A one-dimensional cluster A₂BC with contact forces

The real line holds two bosons A of mass 1, one particle B of mass 5 and a fixed centre C. H = Σpᵢ²/2mᵢ + Σgᵢⱼδ(xᵢ − xⱼ) over six pairs (ħ = 1), where g(AA) = −2, g(AB) = −1, g(AC) = −2 and g(BC) = −1. Is A₂BC stable, and where is the bottom E of its spectrum?

Decimal bounds, including those on the margin of stability, are rounded outwards (lower ones down, upper ones up). Percentages come from the printed bounds.

A pair of reduced mass μ has the cusp exp(−κ|x|), with κ = −μg: κ(AA) = 2 × 1/2 = 1, κ(AB) = 1 × 5/6 = 5/6, κ(AC) = 2 × 1 = 2 and κ(BC) = 1 × 5 = 5. So A₂ is bound at −½ × 1 × 2 = −1, AB is bound at −½ × 5/6 × 1 = −5/12, AC is bound at −½ × 2 × 2 = −2 and BC is bound at −½ × 5 × 1 = −5/2.

Share each particle's kinetic energy equally among its attractive pairs (three for A, three for B), which then have reduced masses μ(AA) = 3/2, μ(AB) = 5/2, μ(AC) = 3 and μ(BC) = 15. That gives E ≥ −Σμg²/2 = −25.

Barta: E is at least the least Hψ/ψ of any positive ψ. The product ψ of the six cusps cancels every δ, and decays in each gap at the rate a = Σκ of the pairs spanning it. With vᵢ = −∂ᵢ ln ψ/mᵢ, the six orderings up to reflection have
ordering | a | v | Hψ/ψ = −Σ½mv² | probability, rounded to sum to 1
AABC | 23/6, 17/3, 9 | −23/6, −11/6, −2/3, 0 | −529/72 − 121/72 − 10/9 = −365/36 | 0.1744
AACB | 23/6, 17/3, 20/3 | −23/6, −11/6, 0, 4/3 | −529/72 − 121/72 − 40/9 = −485/36 | 0.2355
ABAC | 23/6, 53/6, 9 | −23/6, −1, −1/6, 0 | −529/72 − 5/2 − 1/72 = −355/36 | 0.1119
ABCA | 23/6, 53/6, 23/6 | −23/6, −1, 0, 23/6 | −529/72 − 5/2 − 529/72 = −619/36 | 0.2627
ACAB | 23/6, 53/6, 20/3 | −23/6, 0, 13/6, 4/3 | −529/72 − 169/72 − 40/9 = −509/36 | 0.1511
BAAC | 20/3, 53/6, 9 | −4/3, −13/6, −1/6, 0 | −40/9 − 169/72 − 1/72 = −245/36 | 0.0644
The least value, in ABCA, proves E ≥ −619/36 ≥ −17.1945. The probabilities go as 1/Πa, and averaging with their unrounded values gives E ≤ −114746/8735 ≤ −13.1363.

The v need not be a gradient. Squaring ∂ᵢ + mᵢvᵢ proves E ≥ −max Σ½mv² whenever the separation speeds of two neighbours, before and after their exchange, add up to at least −2g: 4 for AA, 2 for AB, 4 for AC and 2 for BC. The centre C keeps v = 0. The optimum rounds to this, with v reversed and negated in mirror images.
ordering | v | Σ½mv²
AABC | −4.31, −2.31, −0.78, 0 | 13.4771
AACB | −3.95, −1.95, 0, 1.22 | 13.4235
ABAC | −4.12, −1.35, −0.88, 0 | 13.43065
ABCA | −3.5, −1, 0, 3.12 | 13.4922
ACAB | −3.28, 0, 2.05, 1.55 | 13.4867
BAAC | −1.95, −2.72, −0.72, 0 | 13.46465
In ABCA, for instance, AB has 2.5 − 0.5 = 2 with BACA, BC has 1 + 1 = 2 with ACBA and CA has 3.12 + 0.88 = 4 with ABAC. Hence E ≥ −13.4922.

For an upper bound, let the rate in a gap depend freely on the two groups that it separates: a = 3.6 for A–ABC, 7 for B–A₂C, 10 for C–A₂B, 5.8 for A₂–BC and 9.2 for AB–AC.
ordering | probability | v | Σ½mv² | contacts Σga
AABC | 0.1657 | −3.6, −2.2, −0.84, 0 | 10.66 | −7.2 − 5.8 − 10 = −23
AACB | 0.2367 | −3.6, −2.2, 0, 1.4 | 13.80 | −7.2 − 11.6 − 7 = −25.8
ABAC | 0.1045 | −3.6, −1.12, −0.8, 0 | 9.936 | −3.6 − 9.2 − 20 = −32.8
ABCA | 0.2902 | −3.6, −1.12, 0, 3.6 | 16.10 | −3.6 − 9.2 − 7.2 = −20
ACAB | 0.1492 | −3.6, 0, 2.2, 1.4 | 13.80 | −7.2 − 18.4 − 7 = −32.6
BAAC | 0.0537 | −1.4, −2.2, −0.8, 0 | 7.640 | −7 − 18.4 − 20 = −45.4
The unrounded entries give E ≤ −13.2400, and sums of 3, 8 and 24 such functions, with identical particles told apart and then symmetrized, give −13.2595, −13.3144 and −13.3343 (1.5 s).

Against E ≤ −13.3343, relative gaps are 87% for shared kinetic energy, 29% for Barta and 0.99% for the unrounded v, whose bound is −13.4657 (20 ms). Uncertified, the optimum's multipliers (and the trial state) give probability 0.332 (0.305) to ABCA, 0.248 (0.242) to AACB and 0.145 (0.154) to AABC, the trial state's three likeliest orderings, while ⟨δ⟩ is 2.07 (2.02) for AA, 2.48 (2.42) for AB, 2.99 (2.96) for AC and 5.86 (5.93) for BC.

The same bound on the fragments gives thresholds of at least −6.7600 for B + A₂C, at least −6.2640 for A + ABC, −7/2 for A₂ + BC, at least −2.4624 for C + A₂B and −29/12 for AB + AC. So A₂BC is stable, by at least 6.5743, or about 49% of |E|.